The order of the low levels of He₃H₂⁶⁺ (centred square, R = 1.5 bohr)

Two electrons move in the continuum around fixed nuclei: He(2), H(1), He(3) and H(2) go round a square, at a distance R from He(1) at its centre, where R = 1.5. In atomic units Ĥ = h₁ + h₂ + 1/r₁₂, with h = −∇²/2 − 2/r_He(1) − 2/r_He(2) − 1/r_H(1) − 2/r_He(3) − 1/r_H(2). Energies omit the nuclear repulsion, 2·2/1.5 + 2·4/1.5 + 4·2/2.121 + 1/3 + 4/3 ≈ 13.438. The point group is D2h, with He(1) at (0, 0, 0), He(2) at (1.50, 0, 0) and H(1) at (0, 1.50, 0) and the others placed by symmetry. Levels are numbered 1¹Ag, 2¹Ag, … in each sector. How much of their order can be proved?

Bounds are rounded outwards (lower ones down, upper ones up). Gaps come from the printed numbers.

The states of h below −2.06 are counted by the eigenvalues above 1 of its Birman–Schwinger kernel. Expanding that in 1425 Sturmians, with a bound on the rest, shows that eigenvalue number 17 is at most 0.972, so there are only 16: 5×ag + 3×b₃u + 3×b₂u + 2×b₁u + b₁g + b₂g + b₃g. Gaussian orbitals |i⟩ approximate those, and b₁u + 3×ag + b₁g + b₂g + 2×b₃u + b₃g + 2×b₂u more allow for correlation. Bounds on their residuals prove h ≥ Σ eᵢ|i⟩⟨i| − 2.06(1 − P), where P projects on all 27. These are the main ones used below, with their radius about the centre of charge, their mean inverse distance from each kind of centre (which shows where they sit) and their e:

orbital | √⟨r²⟩ | ⟨1/r_He(1)⟩ | ⟨1/r_He(2)⟩ | ⟨1/r_H(1)⟩ | e
1ag | 0.899 | 1.91 | 0.74 | 0.65 | −6.064
1b₃u | 1.53 | 0.76 | 1.19 | 0.50 | −5.000
2ag | 1.58 | 1.01 | 1.20 | 0.50 | −4.480
1b₂u | 1.49 | 0.82 | 0.54 | 0.87 | −4.014
1b₁u | 1.5 | 0.84 | 0.56 | 0.54 | −3.530
3ag | 1.8 | 0.82 | 0.50 | 0.88 | −3.358
1b₁g | 2.0 | 0.59 | 0.58 | 0.53 | −2.870
1b₂g | 2.0 | 0.58 | 0.58 | 0.45 | −2.723

Without repulsion a configuration has its bare energy, the sum of its e. A state with an electron outside P is only known to lie above −6.064 − 2.06 = −8.124, a ceiling on every bound from these orbitals. Bazley's projection restores part of the repulsion: by Cauchy–Schwarz, 1/r₁₂ is at least the operator that is (Q r₁₂ Q)⁻¹ on a set Q of configurations and 0 elsewhere, so that replacement lowers every level. Here Q holds all 729 products, and the true Ĥ in the same space gives upper bounds (26 s). Each gap is relative to the level's distance below the one-electron ion at −6.063.

level | leading configuration (uncertified) | its bare energy | lower | upper | gap
1¹Ag | (1ag)² 93% | −6.064 − 6.064 = −12.128 | −11.134 | −11.072 | 1.2%
1³B₃u | 1ag 1b₃u 98% | −6.064 − 5.000 = −11.064 | −10.482 | −10.474 | 0.18%
1¹B₃u | 1ag 1b₃u 97% | −6.064 − 5.000 = −11.064 | −10.273 | −10.241 | 0.77%
1³Ag | 1ag 2ag over 99% | −6.064 − 4.480 = −10.544 | −9.925 | −9.911 | 0.36%
2¹Ag | 1ag 2ag 73% | −6.064 − 4.480 = −10.544 | −9.783 | −9.728 | 1.5%
1³B₂u | 1ag 1b₂u 98% | −6.064 − 4.014 = −10.078 | −9.453 | −9.438 | 0.44%
1¹B₂u | 1ag 1b₂u 97% | −6.064 − 4.014 = −10.078 | −9.333 | −9.294 | 1.2%
3¹Ag | (1b₃u)² 70% | −5.000 − 5.000 = −10.000 | −9.235 | −9.176 | 1.9%
2³B₃u | 1b₃u 2ag 98% | −5.000 − 4.480 = −9.480 | −9.032 | −9.023 | 0.30%
1³B₁u | 1ag 1b₁u 98% | −6.064 − 3.530 = −9.594 | −8.975 | −8.943 | 1.1%
1¹B₁u | 1ag 1b₁u 95% | −6.064 − 3.530 = −9.594 | −8.881 | −8.811 | 2.5%
2³Ag | 1ag 3ag 99% | −6.064 − 3.358 = −9.422 | −8.859 | −8.838 | 0.76%
4¹Ag | 1ag 3ag 92% | −6.064 − 3.358 = −9.422 | −8.788 | −8.733 | 2.1%
1¹B₁g | 1b₃u 1b₂u 69% | −5.000 − 4.014 = −9.014 | −8.521 | −8.514 | 0.29%
1³B₁g | 1b₃u 1b₂u 91% | −5.000 − 4.014 = −9.014 | −8.490 | −8.480 | 0.41%
2¹B₃u | 1b₃u 2ag 86% | −5.000 − 4.480 = −9.480 | −8.487 | −8.377 | 4.8%
2³B₁g | 1ag 1b₁g 91% | −6.064 − 2.870 = −8.934 | −8.395 | −8.376 | 0.82%
2¹B₁g | 1ag 1b₁g 68% | −6.064 − 2.870 = −8.934 | −8.326 | −8.286 | 1.8%
1¹B₂g | 1ag 1b₂g 87% | −6.064 − 2.723 = −8.787 | −8.281 | −8.259 | 1.0%
1³B₂g | 1ag 1b₂g 96% | −6.064 − 2.723 = −8.787 | −8.274 | −8.251 | 1.1%

The same calculation puts every other level at −8.186 or above, so exactly 11·1 + 9·3 = 38 states lie lower, counting each level's spin and spatial degeneracy. The proved order is 1¹Ag < 1³B₃u < 1¹B₃u < 1³Ag < 2¹Ag < 1³B₂u < 1¹B₂u < 3¹Ag < 2³B₃u < 1³B₁u < {1¹B₁u, 2³Ag} < 4¹Ag < 1¹B₁g < {1³B₁g, 2¹B₃u, 2³B₁g} < 2¹B₁g < {1¹B₂g, 1³B₂g}, with chains of overlapping enclosures in braces. Within braces, 1³B₁g lies below 2³B₁g. Repulsion puts 1¹B₁g below 2¹B₃u, although 1b₃u 1b₂u starts 0.466 above 1b₃u 2ag.

Separate Temple–Lehmann bounds with correlated Gaussians, listed only where they beat Bazley's and at least halve the gap, narrow 1¹Ag to [−11.079600, −11.079233], 1³B₃u to [−10.474786, −10.474604], 1¹B₃u to [−10.245363, −10.245094], 2¹Ag to [−9.7408, −9.7345] and 3¹Ag to [−9.197, −9.183].

Where one configuration makes up at least half of both a triplet and a singlet of the same symmetry, the best of these enclosures test Hund's rule. The means are those of the pure configuration in each spin:

configuration | levels | ⟨r₁₂⟩ | ⟨1/r₁₂⟩ | singlet − triplet | lower level
1ag 1b₃u | 1³B₃u, 1¹B₃u | 1.88, 1.42 | 0.611, 0.896 | [0.229241, 0.229692] | triplet
1ag 2ag | 1³Ag, 2¹Ag | 1.74, 1.61 | 0.643, 0.945 | [0.1702, 0.1905] | triplet
1ag 1b₂u | 1³B₂u, 1¹B₂u | 1.75, 1.50 | 0.661, 0.849 | [0.105, 0.159] | triplet
1b₃u 2ag | 2³B₃u, 2¹B₃u | 2.65, 1.19 | 0.454, 1.21 | [0.536, 0.655] | triplet
1ag 1b₁u | 1³B₁u, 1¹B₁u | 1.73, 1.52 | 0.674, 0.846 | [0.062, 0.164] | triplet
1ag 3ag | 2³Ag, 4¹Ag | 1.90, 1.86 | 0.597, 0.723 | [0.050, 0.126] | triplet
1b₃u 1b₂u | 1³B₁g, 1¹B₁g | 2.03, 2.01 | 0.556, 0.595 | [−0.041, −0.024] | singlet
1ag 1b₁g | 2³B₁g, 2¹B₁g | 2.03, 2.01 | 0.568, 0.611 | [0.050, 0.109] | triplet
1ag 1b₂g | 1³B₂g, 1¹B₂g | 2.07, 2.05 | 0.557, 0.595 | [−0.030, 0.015] | undecided